Anticommutation bounds for the Kitaev model in a field on a trivalent cage of 2 triangles, 2 quadrilaterals, 3 pentagons, 1 hexagon and 1 heptagon

With Pauli matrices X, Y, Z on 14 sites, H is the sum of
−3XᵢXⱼ on i–j = 1–2, 3–4, 5–6, 7–8, 9–10, 11–14, 12–13
−3YᵢYⱼ on i–j = 1–3, 2–9, 4–14, 5–13, 6–7, 8–10, 11–12
−3ZᵢZⱼ on i–j = 1–6, 2–3, 4–5, 7–12, 8–9, 10–11, 13–14
−Zᵢ on every site
Bound its lowest eigenvalue E₀.

Bounds, including those on the stars' eigenvalues, are rounded outwards (lower ones down, upper ones up). Percentages come from the printed bounds.

The 35 terms alone give E₀ ≥ −21×3 − 14×1 = −77. If strings P anticommute in pairs, (Σ cP)² = Σ c². Split H into such groups, and add up their minima:
  −3X₁X₂ − 3Y₁Y₃ − 3Z₂Z₃ ≥ −√27
  −3X₃X₄ − 3Y₄Y₁₄ − 3Z₄Z₅ ≥ −√27
  −3X₅X₆ − 3Y₆Y₇ − 3Z₁Z₆ ≥ −√27
  −3X₇X₈ − 3Y₈Y₁₀ − 3Z₈Z₉ ≥ −√27
  −3X₉X₁₀ − 3Y₂Y₉ − Z₉ ≥ −√19
  −3X₁₁X₁₄ − 3Y₁₁Y₁₂ − 3Z₁₀Z₁₁ ≥ −√27
  −3X₁₂X₁₃ − 3Y₅Y₁₃ − 3Z₁₃Z₁₄ ≥ −√27
  the 14 terms left, one by one, ≥ −16
So E₀ ≥ −6×√27 − √19 − 3 − 13×1 ≥ −51.536.

Halving some terms between two groups does better:
  −1.5X₁X₂ − 1.5Y₁Y₃ − Z₁ ≥ −√5.5
  −1.5X₁X₂ − 1.5Y₂Y₉ − Z₂ ≥ −√5.5
  −1.5X₃X₄ − 1.5Y₁Y₃ − 3Z₂Z₃ ≥ −√13.5
  −1.5X₃X₄ − 1.5Y₄Y₁₄ − Z₄ ≥ −√5.5
  −1.5X₅X₆ − 1.5Y₅Y₁₃ − 3Z₄Z₅ ≥ −√13.5
  −1.5X₅X₆ − 1.5Y₆Y₇ − 3Z₁Z₆ ≥ −√13.5
  −1.5X₇X₈ − 1.5Y₆Y₇ − 3Z₇Z₁₂ ≥ −√13.5
  −1.5X₇X₈ − 1.5Y₈Y₁₀ − 3Z₈Z₉ ≥ −√13.5
  −1.5X₉X₁₀ − 1.5Y₂Y₉ − Z₉ ≥ −√5.5
  −1.5X₉X₁₀ − 1.5Y₈Y₁₀ − 3Z₁₀Z₁₁ ≥ −√13.5
  −1.5X₁₁X₁₄ − 1.5Y₄Y₁₄ − 3Z₁₃Z₁₄ ≥ −√13.5
  −1.5X₁₁X₁₄ − 1.5Y₁₁Y₁₂ − Z₁₁ ≥ −√5.5
  −1.5X₁₂X₁₃ − 1.5Y₅Y₁₃ − Z₁₃ ≥ −√5.5
  −1.5X₁₂X₁₃ − 1.5Y₁₁Y₁₂ − Z₁₂ ≥ −√5.5
  the 7 terms left, one by one, ≥ −7
So E₀ ≥ −7×√5.5 − 7×√13.5 − 7×1 ≥ −49.137.

Or split H into stars, each with the field on a site and half of each of its bonds. Their lowest eigenvalues are at least −3.279 for {1…14}, so E₀ ≥ −45.906.

From above, take a stabilizer state with Z₁ = Z₂ = Z₃ = Z₄ = Z₅ = Z₆ = Z₇ = Z₈ = Z₉ = Z₁₀ = Z₁₁ = Z₁₂ = Z₁₃ = Z₁₄ = +1. Then Z₁Z₆ = Z₁·Z₆ = +1, Z₂Z₃ = Z₂·Z₃ = +1, Z₄Z₅ = Z₄·Z₅ = +1, Z₇Z₁₂ = Z₇·Z₁₂ = +1, Z₈Z₉ = Z₈·Z₉ = +1, Z₁₀Z₁₁ = Z₁₀·Z₁₁ = +1 and Z₁₃Z₁₄ = Z₁₃·Z₁₄ = +1. The other 14 terms average 0, as each anticommutes with one of these (X₁X₂ with Z₁, X₃X₄ with Z₃, X₅X₆ with Z₅, X₇X₈ with Z₇, X₉X₁₀ with Z₉, X₁₁X₁₄ with Z₁₁, X₁₂X₁₃ with Z₁₂, Y₁Y₃ with Z₁, …). So E₀ ≤ −7×3 − 14×1 = −35.

A Lanczos vector on 16,384 states certifies E₀ ≤ −42.64997. Relative to that upper bound, the groups are 15% off, the stars 7.6% and the stabilizer state 18%. A moment bound minimizes ⟨H⟩ requiring only ⟨O†O⟩ ≥ 0, for O in the span of 1 and:
  the 42 single Paulis (287 moments after symmetry): E₀ ≥ −63.001, 48% off
  the 35 terms, knowing only which anticommute (Lovász): E₀ ≥ −45.903, 7.6% off
  the terms, with their true products (539 moments, 0.1 s): E₀ ≥ −44.021, 3.2% off

Uncertified means of each type of term:
term | Lovász | last relaxation | a ground state
XX | 0.457 | 0.408 | 0.348
YY | 0.457 | 0.408 | 0.353
ZZ | 0.763 | 0.764 | 0.759
Z | 0.763 | 0.775 | 0.855